Consistent marginals for a spin-(1, ½, ½, ½) Heisenberg strip with four sites, one square and one pendant spin per cell

Each cell n ∈ ℤ has spins aₙ, bₙ, cₙ and dₙ of lengths 1, ½, ½ and ½ (ħ = 1), and

H = Σₙ [−2 (aₙ·bₙ + bₙ·aₙ₊₁ + cₙ·dₙ) + aₙ·cₙ + cₙ·aₙ₊₁].

Bound the ground-state energy per cell, e, by requiring a cluster's density matrix to look translation invariant.

Gaps and percentages come from the printed, rounded numbers, unless stated otherwise.

On the consecutive sites a₁, b₁, c₁, d₁, a₂, b₂, c₂ (written a₁…c₂), sharing each term equally among its copies gives

K = −a₁·b₁ − a₂·b₂ − 2 (b₁·a₂ + c₁·d₁) + (1/2) (a₁·c₁ + a₂·c₂) + c₁·a₂,

whose translates add up to H. The lowest sectors of K begin at −3.266 for total spin ½ (19 multiplets), −3.91002 for 3/2 (24) and −3.538 for 5/2 (16). So e ≥ −3.9101 (bounds are verified and rounded outwards). Averaged over translations, the true state has the same reduced density matrix (marginal) on a₁b₁c₁ and a₂b₂c₂, and minimizing ⟨K⟩ under that condition raises the bound to −3.8818. To see what matters, each row below requires one more operator to have the same mean on all its copies in the cluster. Each was picked for its gain and simplicity, from up to 13 tried at that step.

operator | copies' means in the previous optimal density matrix | e ≥ | part of the full gain so far | lost if only this row is dropped (from unrounded values)
aₙ·cₙ | −0.66, −0.77 | −3.8939 | 57% | 67%
bₙ·cₙ | −0.288, −0.343 | −3.8904 | 70% | 37%
aₙ·bₙ | 0.496, 0.482 | −3.8818 | 100% | 31%

The multipliers of these conditions add terms that cancel between translates. Rounded, they give the certificate

K′ = 0.25 a₁·b₁ − 2.25 a₂·b₂ − 2 b₁·a₂ + 0.75 a₁·c₁ + 0.25 a₂·c₂ + c₁·a₂ − 2 c₁·d₁ + 0.25 b₁·c₁ − 0.25 b₂·c₂.

The lowest sectors of K′ begin at −3.743 for total spin ½, −3.8836 for 3/2 and −3.741 for 5/2. So e ≥ −3.8836. The last row's −3.8818 uses the multipliers before rounding, in a separate certificate.

Matrix-product states of bond dimension χ give e ≤ −3.723 (χ = 2), −3.765 (χ = 4), −3.785 (χ = 8), −3.788 (χ = 16) and −3.789 (χ = 32). The best product state found has −3.500, so the correlation energy is about 0.289. The table's three lower bounds impose no condition, equal means for the terms of H, and equal marginals. The gap from the third to −3.789 is given relative to the correlation energy.

best cluster tried of each length | states | no condition | terms of H | marginals | gap | time
a₁…a₂ | 72 | −3.929 | −3.929 | −3.929 | 48% | 0.07 s
a₁…b₂ | 144 | −3.905 | −3.904 | −3.904 | 40% | 0.1 s
a₁…c₂ | 288 | −3.9101 | −3.893 | −3.8818 | 32% | 0.2 s
c₁…b₃ | 576 | −3.949 | −3.903 | −3.876 | 30% | 0.2 s
b₁…b₃ | 1152 | −3.900 | −3.870 | −3.841 | 18% | 0.5 s
a₁…b₃ | 3456 | −3.853 | −3.839 | −3.826 | 13% | 3 s
b₁…d₃ | 4608 | −3.914 | −3.865 | −3.836 | 16% | 6 s

Hence −3.826 ≤ e ≤ −3.789. The lower bound comes from the marginals on a₁…b₃, by a separate certificate that is not printed. On b₁…d₃, operators outside H close 38% of the gap left at −3.865.

uncertified mean | optimum on 7 spins | on 11 | trial state
aₙ·bₙ | 0.489 | 0.493 | 0.488
bₙ·aₙ₊₁ | 0.498 | 0.493 | 0.488
aₙ·cₙ | −0.732 | −0.686 | −0.676
cₙ·aₙ₊₁ | −0.681 | −0.686 | −0.676
cₙ·dₙ | 0.248 | 0.247 | 0.243
bₙ·cₙ | −0.293 | −0.298 | −0.295

The optimum has entropy 2.00 bits on a₁…c₂ but 2.20 on a₁b₁c₁, a drop that no translation-invariant state can have. On b₁…d₃ the drop is 0.78 bits.

With coefficient g on O = aₙ·bₙ + bₙ·aₙ₊₁ + cₙ·dₙ, equal marginals within b₁…d₃ and freshly optimized trial states with χ ≤ 16 give:

g | e ≥ | e ≤ | product state | gap | ⟨O⟩ at the optimum | in the trial state
−0.5 | −2.021 | −1.994 | −1.625 | 7.3% | 1.158 | 1.149
−1 | −2.614 | −2.581 | −2.250 | 10% | 1.205 | 1.192
−2 | −3.836 | −3.788 | −3.500 | 17% | 1.232 | 1.218
−3 | −5.073 | −5.012 | −4.750 | 23% | 1.240 | 1.228
−4 | −6.316 | −6.243 | −6.000 | 30% | 1.244 | 1.233